The ²I terms of h¹⁹ with Coulomb repulsion in a trap: a test of Hund's first rule by pair counting

19 electrons occupy the 22 states of one l = 5 shell, without spin–orbit coupling. With n_λ the number of pairs of orbital angular momentum λ,
H = 100 n₀ + 45 n₁ + 33 n₂ + 9 n₃ + 3 n₄ − 12 n₅ − 12 n₆ − 21 n₇ − 12 n₈ − 16 n₉ + 29 n₁₀,
scaled and rounded from Coulomb repulsion between nodeless oscillator orbitals, less its monopole part. Bound E, the lowest of the three ²I terms, and compare it with the term that Hund's rules pick.

Bounds are rounded outwards (lower ones down, upper ones up), the certificate's collected terms down, and the distance to Hund's term up. Gaps and percentages come from the printed numbers.

Hund's term ⁴Q occurs once and contains the determinant with m = 5, …, −5 up and m = 5, 4, 3, 2, 1, 0, −1, −2 down. That has n₀ = 8/11, n₁ = 72/11, n₂ = 40/11, n₃ = 168/11, n₄ = 72/11, n₅ = 24, n₆ = 104/11, n₇ ≈ 33.43, n₈ = 136/11, n₉ ≈ 43.75 and n₁₀ = 168/11, so, from the unrounded numbers, E(⁴Q) ≈ −864.62.

Minimizing ⟨H⟩ over mean n_λ ≥ 0, under conditions that every state obeys, bounds E from below. Of the 171 pairs, spin 1/2 makes Y = n₁ + n₃ + n₅ + n₇ + n₉ = S(S + 1)/2 + 3·19·17/8 = 243/2 triplets. L = 6 fixes X = 2 n₁ + 6 n₂ + 12 n₃ + 20 n₄ + 30 n₅ + 42 n₆ + 56 n₇ + 72 n₈ + 90 n₉ + 110 n₁₀ at 42 + 19·17·30 = 9732. So E ≥ −3145.5, at n₆ = 106/5, n₇ = 243/2 and n₈ = 283/10. The squares of the charge and spin multipoles of rank k ≤ 10 can't be negative: G_k = 19 + 2 Σ R_k n_λ ≥ 0 and G′_k = 57 + 2 (Σ_(λ odd) − 3 Σ_(λ even)) R_k n_λ ≥ 0, with the 6j symbol R_k = 11(−1)^λ{5 5 λ; 5 5 k}. The three holes form pairs too. In a channel of w = 2λ + 1 (singlet) or 3(2λ + 1) (triplet) states, reordering the operators counts h_λ = n_λ + w(1 − 2·19/22) ≥ 0 of them, so n₀ ≥ 8/11, n₁ ≥ 72/11, n₂ ≥ 40/11, n₃ ≥ 168/11, n₄ ≥ 72/11, n₅ ≥ 24, n₆ ≥ 104/11, n₇ ≥ 360/11, n₈ ≥ 136/11, n₉ ≥ 456/11 and n₁₀ ≥ 168/11. With v particles unpaired (the seniority), the quasi-spin Casimir gives n₀ = (19 − v)(5 − v)/44. Only v = 3 occurs here, so n₀ = 8/11.

Each step imposes the violated condition that raises the bound most. Only the closest runners-up are named, and bounds come from the unrounded minima.
1. G₂ = 19 + (390 n₀ + 351 n₁ + 277 n₂ + 176 n₃ + 60 n₄ − 55 n₅ − 149 n₆ − 198 n₇ − 174 n₈ − 45 n₉ + 225 n₁₀)/195 is −146 there. Imposing G₂ ≥ 0 gives E ≥ −1702.9, at n₄ ≈ 45.54, n₅ ≈ 38.00, n₆ ≈ 3.96 and n₉ ≈ 83.50. In its place, n₁₀ ≥ 168/11 would give −2453.8, n₃ ≥ 168/11 would give −2682.1 and n₁ ≥ 72/11 would give −2713.5.
2. G₄ = 19 + (234 n₀ + 156 n₁ + 36 n₂ − 69 n₃ − 107 n₄ − 60 n₅ + 36 n₆ + 96 n₇ + 36 n₈ − 108 n₉ + 36 n₁₀)/117 is −118 there. Imposing G₄ ≥ 0 gives E ≥ −1077.8, at n₂ = 32.69, n₃ ≈ 8.19, n₆ = 16.81, n₇ ≈ 43.13 and n₉ ≈ 70.18. In its place, G′₉ (which was −94) would give −1340.2, n₁₀ ≥ 168/11 would give −1360.0 and n₁ ≥ 72/11 would give −1513.1.
3. G₆ = 19 + (13260 n₀ + 3978 n₁ − 5066 n₂ − 5032 n₃ + 2040 n₄ + 5015 n₅ − 1271 n₆ − 4878 n₇ + 4614 n₈ − 1665 n₉ + 225 n₁₀)/6630 is −64.8 there. Imposing G₆ ≥ 0 gives E ≥ −946.5, at n₃ ≈ 20.36, n₅ ≈ 40.28, n₆ ≈ 23.21, n₇ ≈ 31.32, n₉ ≈ 29.54 and n₁₀ ≈ 26.29. In its place, n₅ ≥ 24 would give −1003.9.
4. Imposing n₀ ≥ 8/11 gives E ≥ −919.8, at n₀ = 8/11, n₃ ≈ 20.27, n₅ ≈ 38.76, n₆ ≈ 23.65, n₇ ≈ 30.99, n₉ ≈ 31.49 and n₁₀ ≈ 25.12. In its place, n₈ ≥ 136/11 would give −938.1.
5. Imposing n₈ ≥ 136/11 gives E ≥ −911.3, at n₀ = 8/11, n₃ ≈ 27.11, n₅ ≈ 32.17, n₆ ≈ 14.58, n₇ ≈ 31.23, n₈ = 136/11, n₉ ≈ 30.99 and n₁₀ ≈ 21.83. In its place, G′₈ (which was −27) would give −916.6.
6. G₉ = 19 − (16796 n₀ − 8398 n₁ − 1938 n₂ + 7752 n₃ − 7752 n₄ + 4845 n₅ − 2109 n₆ + 646 n₇ − 134 n₈ + 17 n₉ − n₁₀)/8398 is −24.6 there. Imposing G₉ ≥ 0 gives E ≥ −909.7, at n₀ = 8/11, n₁ ≈ 9.12, n₃ ≈ 21.20, n₅ ≈ 19.91, n₆ ≈ 24.26, n₇ ≈ 23.44, n₈ = 136/11, n₉ ≈ 47.82 and n₁₀ ≈ 12.15. In its place, n₄ ≥ 72/11 would give −909.7.
7. Imposing n₅ ≥ 24 gives E ≥ −907.9, at n₀ = 8/11, n₁ ≈ 7.00, n₂ ≈ 6.08, n₃ ≈ 16.09, n₅ = 24, n₆ ≈ 18.59, n₇ ≈ 26.21, n₈ = 136/11, n₉ ≈ 48.21 and n₁₀ ≈ 11.74. In its place, G′₃ (which was −32) would give −908.2.
8. Imposing n₁₀ ≥ 168/11 gives E ≥ −907.5, at n₀ = 8/11, n₁ ≈ 4.99, n₂ ≈ 3.19, n₃ ≈ 17.59, n₄ ≈ 7.09, n₅ = 24, n₆ ≈ 10.86, n₇ ≈ 33.48, n₈ = 136/11, n₉ ≈ 41.43 and n₁₀ = 168/11. In its place, n₄ ≥ 72/11 would give −907.6.
9. Imposing n₁ ≥ 72/11 gives E ≥ −901.6, at n₀ = 8/11, n₁ = 72/11, n₂ ≈ 0.673, n₃ ≈ 18.69, n₄ ≈ 5.86, n₅ = 24, n₆ ≈ 14.60, n₇ ≈ 30.40, n₈ = 136/11, n₉ ≈ 41.86 and n₁₀ = 168/11. In its place, n₉ ≥ 456/11 would give −907.2.
10. Imposing n₂ ≥ 40/11 gives E ≥ −885.1, at n₀ = 8/11, n₁ = 72/11, n₂ = 40/11, n₃ ≈ 13.65, n₄ ≈ 4.25, n₅ ≈ 30.31, n₆ ≈ 13.25, n₇ ≈ 28.75, n₈ = 136/11, n₉ ≈ 42.25 and n₁₀ = 168/11. In its place, G′₃ (which was −11) would give −895.0.
11. Imposing n₃ ≥ 168/11 gives E ≥ −872.6, at n₀ = 8/11, n₁ = 72/11, n₂ = 40/11, n₃ = 168/11, n₄ ≈ 3.96, n₅ ≈ 27.08, n₆ ≈ 13.54, n₇ ≈ 30.91, n₈ = 136/11, n₉ ≈ 41.69 and n₁₀ = 168/11. In its place, G₈ (which was −0.21) would give −884.3.
12. Imposing n₄ ≥ 72/11 gives E ≥ −864.7, at n₀ = 8/11, n₁ = 72/11, n₂ = 40/11, n₃ = 168/11, n₄ = 72/11, n₅ ≈ 24.01, n₆ = 241/22, n₇ ≈ 34.65, n₈ = 136/11, n₉ ≈ 41.02 and n₁₀ = 168/11. In its place, G₅ (which was −3.0) would give −868.1.
13. Imposing n₉ ≥ 456/11 gives E ≥ −857.4, at n₀ = 8/11, n₁ = 72/11, n₂ = 40/11, n₃ = 168/11, n₄ = 72/11, n₅ = 639/26, n₆ = 241/22, n₇ ≈ 33.65, n₈ = 136/11, n₉ = 456/11 and n₁₀ = 168/11.
Now all 31 hold. For a certificate, subtract the conditions with rounded multipliers, collect terms, and give all 171 pairs the lowest coefficient:
H ≥ H − 97.462 h₀ − 10.385 h₈ − 64.538 h₁₀ − 47.308 h₁ − 32.538 h₂ − 14.769 h₃ − 7.3846 h₄ − 16.769 h₉ + 4.1538 (Y − 243/2) + 0.34615 (X − 9732)
≥ −1291.4473 + 2.5380 n₀ + 2.5381 n₁ + 2.5389 n₂ + 2.5386 n₃ + 2.5384 n₄ + 2.5383 n₅ + 2.5383 n₆ + 2.5382 n₇ + 2.5378 n₈ + 2.5383 n₉ + 2.5385 n₁₀
≥ −1291.4473 + 171·2.5378 ≥ −857.5. The unrounded certificate, which isn't printed, proves the stronger −857.4.

The best ²I vector in 25 determinants, with n_λ ≈ 0.73, 6.59, 3.83, 15.61, 7.17, 24.40, 9.45, 33.11, 13.04, 41.80, 15.29, gives E ≤ −826.0. Its excess of 31.5 over −857.5 comes from the certificate's terms (multiplier times value in the unrounded state), led by 10.385·0.675 for h₈ (22%), 32.538·0.192 for h₂ (20%), 16.769·0.342 for h₉ (18%), 14.769·0.332 for h₃ (16%) and 7.3846·0.620 for h₄ (15%). The linear program (9 ms) leaves a gap of 81% of 38.7, that vector's distance to ⁴Q. For O cubic in the fermion operators, O†O + OO† ≥ 0 has no three-body part. These T1 and T2 conditions (0.2 s) don't change the figure.
So 7.2 ≤ E − E(⁴Q) ≤ 38.7, with the lower bound from the unrounded certificate. The ²I terms obey Hund's first rule, as is proved from step 13 on.

Lower and upper bounds on the lowest term of each of these types, measured from ⁴Q:
term | how many | linear program | + T1, T2 | at most
²D | 2 | 23.6 | 23.6 | 27.0
²F | 2 | 19.6 | 19.6 | 42.9
²G | 3 | 14.8 | 14.8 | 23.6
²H | 4 | 11.3 | 11.3 | 20.1
²I | 3 | 7.2 | 7.2 | 38.7
²K | 3 | 2.3 | 4.3 | 12.0
²L | 3 | 2.0 | 3.2 | 8.8
²M | 2 | 2.0 | 2.7 | 20.0
²N | 2 | 3.1 | 3.2 | 7.9